Weighted Anderson clusters for the spin-3/2 Heisenberg cross-coupled ladder

Each cell n ∈ ℤ has spins aₙ and bₙ of length 3/2 (ħ = 1), and

H = Σₙ [aₙ·aₙ₊₁ + bₙ·bₙ₊₁ + 2 aₙ·bₙ − 2 (aₙ·bₙ₊₁ + bₙ·aₙ₊₁)].

Bound the ground-state energy per cell, e, by sharing each coupling among its copies in a finite cluster, equally and then optimally.

Gaps and percentage ranges come from the printed, rounded bounds, and the ranges are rounded outwards (lower ends down, upper ends up).

If the translates of K add up to H, then e is at least K's lowest level. All bounds are verified and rounded outwards. On the consecutive sites a₁, b₁, a₂, b₂ (written a₁…b₂), equal shares give

K = a₁·a₂ + b₁·b₂ + a₁·b₁ + a₂·b₂ − 2 (a₁·b₂ + b₁·a₂).

For total spin 0, with a₁ + b₁ of length 0, 1, 2 or 3, the matrix is [[−15/2, −15√3/2, 0, 0], [−15√3/2, −9/2, −12√15/5, 0], [0, −12√15/5, 3/2, −9√35/10], [0, 0, −9√35/10, 21/2]]. The lowest sectors of K begin at −21 for total spin 0 (4 multiplets), −20 for 1 (9), −18 for 2 (11) and −15 for 3 (10). So e ≥ −21.

On a₁…a₃, equal shares give

K = (1/2) (a₁·a₂ + a₂·a₃) + b₁·b₂ + a₁·b₁ + a₂·b₂ − 2 a₁·b₂ − b₁·a₂ − b₂·a₃.

The lowest sectors of K begin at −17.168 for total spin ½ (20 multiplets), −20.1813 for 3/2 (34), −18.647 for 5/2 (36) and −16.438 for 7/2 (30). So e ≥ −20.182.

The lowest multiplet has ⟨a₁·b₁⟩ = −2.94 and ⟨a₂·b₂⟩ = −2.82; ⟨b₁·a₂⟩ = 2.227 and ⟨b₂·a₃⟩ = 2.187. To first order, moving part of a positive coupling to a copy with a higher mean, or of a negative coupling to a copy with a lower mean, raises the level. Optimizing and rounding gives

K = 0.7 a₁·a₂ + 0.3 a₂·a₃ + b₁·b₂ + 0.5 a₁·b₁ + 1.5 a₂·b₂ − 2 a₁·b₂ + 1.1 b₁·a₂ − 3.1 b₂·a₃.

The lowest sectors of K begin at −20.094 for total spin 3/2, −19.996 for 5/2, −19.158 for 7/2 and −17.669 for 9/2. So e ≥ −20.094. This cluster's −20.093 in the table below uses the shares before rounding.

Matrix-product states of bond dimension χ give e ≤ −18.715 (χ = 2), −19.119 (χ = 4), −19.247 (χ = 8), −19.274 (χ = 16), −19.283 (χ = 32) and −19.285 (χ = 48). For 5 of the 7 clusters tried, picked by their results, the table has the lower bound with equal shares, that level's total spin, and the bound with optimized shares. A gap is the distance to −19.285 as a fraction of |e| ≈ 19.285.

cluster | spins | states | equal shares | total spin | gap | optimized | gap | time
a₁…b₂ | 4 | 256 | −21 | 0 | 8.9% | −21 | 8.9% | 0.01 s
a₁…a₃ | 5 | 1024 | −20.182 | 3/2 | 4.7% | −20.093 | 4.2% | 0.07 s
a₁…b₃ | 6 | 4096 | −20.195 | 0 | 4.7% | −20.064 | 4.0% | 0.07 s
b₁…a₄ | 6 | 4096 | −19.793 | 3 | 2.6% | −19.782 | 2.6% | 0.1 s
a₁…a₄ | 7 | 16384 | −19.826 | 3/2 | 2.8% | −19.744 | 2.4% | 0.5 s

So −19.744 ≤ e ≤ −19.285. The lower bound comes from the row a₁…a₄, whose shares are listed below. On a₁…b₃ optimizing gains 0.131. With the rest kept equal, reweighting aₙ·aₙ₊₁ and bₙ·bₙ₊₁ alone recovers under 0.1% of the unrounded gain; aₙ·bₙ alone, over 99.9%; aₙ·bₙ₊₁ and bₙ·aₙ₊₁ alone, under 0.1%.

On a₁…a₄, the rounded shares below, listed from left to right, prove e ≥ −19.744. At the optimum, some state of the lowest level gives all copies of a term one mean. The means are uncertified.

term | copies' means at equal shares | new shares | common mean at the optimum | trial state
aₙ·aₙ₊₁ | −2.64, −2.55, −2.69 | 0.72, 0.47, −0.19 | −2.613 | −2.491
bₙ·bₙ₊₁ | −2.67, −2.61 | 0.41, 0.59 | −2.613 | −2.491
aₙ·bₙ | −2.98, −2.75, −2.83 | 0.22, 1.2, 0.58 | −2.820 | −2.782
aₙ·bₙ₊₁ | 2.23, 2.22 | 0.58, −2.58 | 2.228 | 2.184
bₙ·aₙ₊₁ | 2.22, 2.19, 2.21 | −0.35, 0.5, −2.15 | 2.212 | 2.185

The classical energy is −18, so fluctuations deepen it by 7.1 to 9.7%. Linear spin-wave theory gives −19.2138, above [−19.744, −19.285].

With coupling J on aₙ·bₙ₊₁ and bₙ·aₙ₊₁, the cluster a₁…a₃ has these rounded best shares. The upper bounds use χ ≤ 16.

J | equal-share bound | shares of aₙ·aₙ₊₁ | aₙ·bₙ | bₙ·aₙ₊₁ | e ≥ | e ≤
−0.5 | −13.549 | 0.7, 0.3 | 0.5, 1.5 | 1.1, −1.6 | −13.409 | −12.804
−1 | −15.746 | 0.7, 0.3 | 0.5, 1.5 | 1.1, −2.1 | −15.629 | −14.936
−3 | −24.645 | 0.7, 0.3 | 0.5, 1.5 | 1.1, −4.1 | −24.574 | −23.664
−4 | −29.120 | 0.7, 0.3 | 0.5, 1.5 | 1.1, −5.1 | −29.062 | −28.081